A conformal image of the disc, of degree 5 and with twofold symmetry

The region is the image of |z| < 1 under f = z + z³/9 + 2z⁵/15. Bound the lowest eigenvalue λ of the continuum −∇² with a hard wall.

Bounds are rounded outwards (lower ones down, upper ones up). Gaps and percentages come from the printed bounds.

Here f′ = 1 + z²/3 + 2z⁴/3, and 1/3 + 2/3 ≤ 1, so Re f′ > 0 and f is one-to-one. Pulled back to the disc, with z = r exp(iθ), the problem is −∇²ψ = λ|f′|²ψ. The area is π(1 + 1/27 + 4/45) ≤ 1.12593π, so with j = 2.4048255…, Faber–Krahn gives λ ≥ j²/1.12593 ≥ 5.136. The trial state 1 − r² gives λ ≤ 1/(1/6 + 1/540 + 2/945) ≤ 5.861. The torsion function solves −∇²w₁ = |f′|² term by term:

source | term of w₁ | ∫source×w₁/π
1 | (1 − r²)/4 | 283/2160
r⁴/9 | (1 − r⁶)/324 | 0.002475
4r⁸/9 | (1 − r¹⁰)/225 | 0.004004
2r²/3 × cos 2θ | (r² − r⁴)/18 × cos 2θ | 19/9720
4r⁶/9 × cos 2θ | (r² − r⁸)/135 × cos 2θ | 0.000535
4r⁴/3 × cos 4θ | (r⁴ − r⁶)/15 × cos 4θ | 1/675

The last column adds up to m₁ ≤ 0.14147. The disc with the same torsional rigidity πm₁ has a lower level (Kohler-Jobin), so λ ≥ j²/√(8m₁) ≥ 5.4361. Iterate −∇²wₙ₊₁ = |f′|²wₙ exactly, with mₙ = ∫|f′|²wₙ/π and m₀ = area/π. Then wₙ has the energy m₂ₙ₋₁/m₂ₙ, an upper bound, and the variance m₂ₙ₋₂/m₂ₙ − (m₂ₙ₋₁/m₂ₙ)². From below, Payne–Rayner's (∫ψ)² ≥ (4π/λ)∫ψ² gives λ²ⁿ⁺¹ ≥ 4/m₂ₙ, and Temple can use λ₂ ≥ 10.2, twice Faber–Krahn's bound (Krahn–Szegő).

n | m₂ₙ₋₁ | m₂ₙ | variance | Payne–Rayner | Temple | upper | Temple's gap/upper | time so far
1 | 0.14146868 | 0.024046081 | 12.21 | 5.4996 | 3.054 | 5.884 | 48% | 2 ms
2 | 0.0042347987 | 0.00075065228 | 0.207 | 5.5631 | 5.596 | 5.642 | 0.82% | 7 ms
3 | 0.00013324303 | 2.3658586×10⁻⁵ | 0.01012 | 5.5829 | 5.6296 | 5.631911 | 0.041% | 20 ms

The best mixtures of the first two, three and four iterates put λ in [5.610, 5.634], [5.63114, 5.63135] and [5.631317, 5.631320]. Against the last upper bound, Faber–Krahn is 8.8% too low, and Kohler-Jobin 3.5%.